Resonant atoms and molecules on the honeycomb bilayer at filling 2

Each site of the infinite honeycomb bilayer (one layer directly above the other) holds any number of atoms a and molecules b, with n = n_a + 2n_b. A site has 3 in-plane bonds and 1 interlayer bond.
H = −Σ_in-plane K_ij − 2 Σ_interlayer K_ij + Σ u_i, with K_ij = a_i†a_j + ½b_i†b_j + h.c. and u = 50n(n − 1) − 25(b†a² + h.c.).
Bound e, the lowest energy per site at mean density ⟨n⟩ = 2.

Bounds and percentage ranges are rounded outwards (lower ends down, upper ends up). Gaps and other percentages come from the printed numbers.

Anderson's bound writes H as a sum of overlapping cluster Hamiltonians h, each at least its lowest level. A chemical potential handles the density: replacing u by v = u − 70n shifts e by −140. Each h conserves N = Σ n, so small N can be diagonalized (levels at or near the minimum are rounded down, to certified floors). For the tail of large N, h is bounded by a sum of one-site floors, since ±K_ij ≤ n_i + n_j, and b†a² + h.c. ≤ 4n_b + ¼n_a(n_a − 1) gives u ≥ −(375/4)n + (175/4)n².
An in-plane bond has h = −K₁₂ + 0.2(v₁ + v₂). For N = 0…6 the lowest levels are 0, −15, −28.226, −30.215, −30.3264, −11.309, 10.899. For whole n the floor is 8.75n² − 33.75n ≥ 30n − 115 on each end, so h ≥ 30N − 230, which is at least −20 from N = 7 on.
An interlayer bond has 2 times the h of an in-plane bond.
So e ≥ 140 + 3/2 × (−30.3264) + 1/2 × (−60.6528) ≥ 64.184.

Trial states bound e from above. The best Gutzwiller product of one-site states that was found has n = 2. On-site energy 64.645 and hopping 0 give e ≤ 64.645. Products of clusters of 2 sites, holding all the interlayer bonds, give 64.572. A pair gas starts from n = 2 everywhere, each site in its lowest state, with energy 64.6447. Exciting a bond to the normalized first-order correction to its two sites costs Δ = 113.46, with matrix element τ = 2.0251 and 4.0502 on in-plane and interlayer bonds. Let ψ be the square root of a distribution that excites disjoint bonds with weight y² each, y = 0.018 and 0.036. As ψ ≥ 0 and no off-diagonal element of H is positive, other hops can be dropped, and a bond that is excited with probability w adds at most w(Δ − 2τ/y). The monomer–dimer recursion gives w ≥ 0.00032264 and 0.0012918. With 3/2 and 1/2 bonds per site that adds at most −0.1260, so e ≤ 64.519.

In the table, a cluster's bonds first have equal weights within a class, each with its share of its ends. Then each u, n and bond gets its own weight. The chemical potential is optimized for every entry. Sectors up to the listed N (lower for a row's smaller clusters) are certified one by one, on symmetric states, which hold the lowest level by Perron–Frobenius. A star is all the bonds at one site. An asterisk means that the tail's floor is reached, so a higher N could do better. Gaps from the reweighted bounds to 64.519 are relative to T = 0.254, the size of the retained hopping energy in the pair gas.
clusters | sites | N ≤ | states in the largest sector | e ≥ (equal) | e ≥ (reweighted) | gap | seconds
bonds | 2, 2 | 18 | 195 | 64.184 | 64.184 | 132% | 0.3
pairs of adjacent bonds of one class + interlayer bonds | 3, 2 | 14 | 1124 | 64.273 | 64.315 | 80% | 0.8
4-rings | 4 | 14 | 3660 | 64.405 | 64.405 | 45% | 0.4
stars | 5 | 18 | 68427 | 64.426* | 64.462* | 22% | 25

For the stars, leaving the weights of n or of u unoptimized gives 64.436 or 64.446. With all weights free, also making equivalent sites agree on every P(n) up to n = 5 gives 64.502. Thus 64.502 ≤ e ≤ 64.519, and the Gutzwiller bound is too high by 49% to 57% of T.

With the hopping scaled by s, using reweighted 4-rings (the Gutzwiller bound stays at 64.645):
s | e ≥
1/4 | 64.629
1/2 | 64.585
3/4 | 64.510
5/4 | 64.267
3/2 | 64.095
2 | 63.644
As e is concave in s, the true hopping energy at s = 1 is at least (64.095 − 64.519)/0.5 = −0.848 and at most (64.519 − 64.629)/0.75 < −0.146.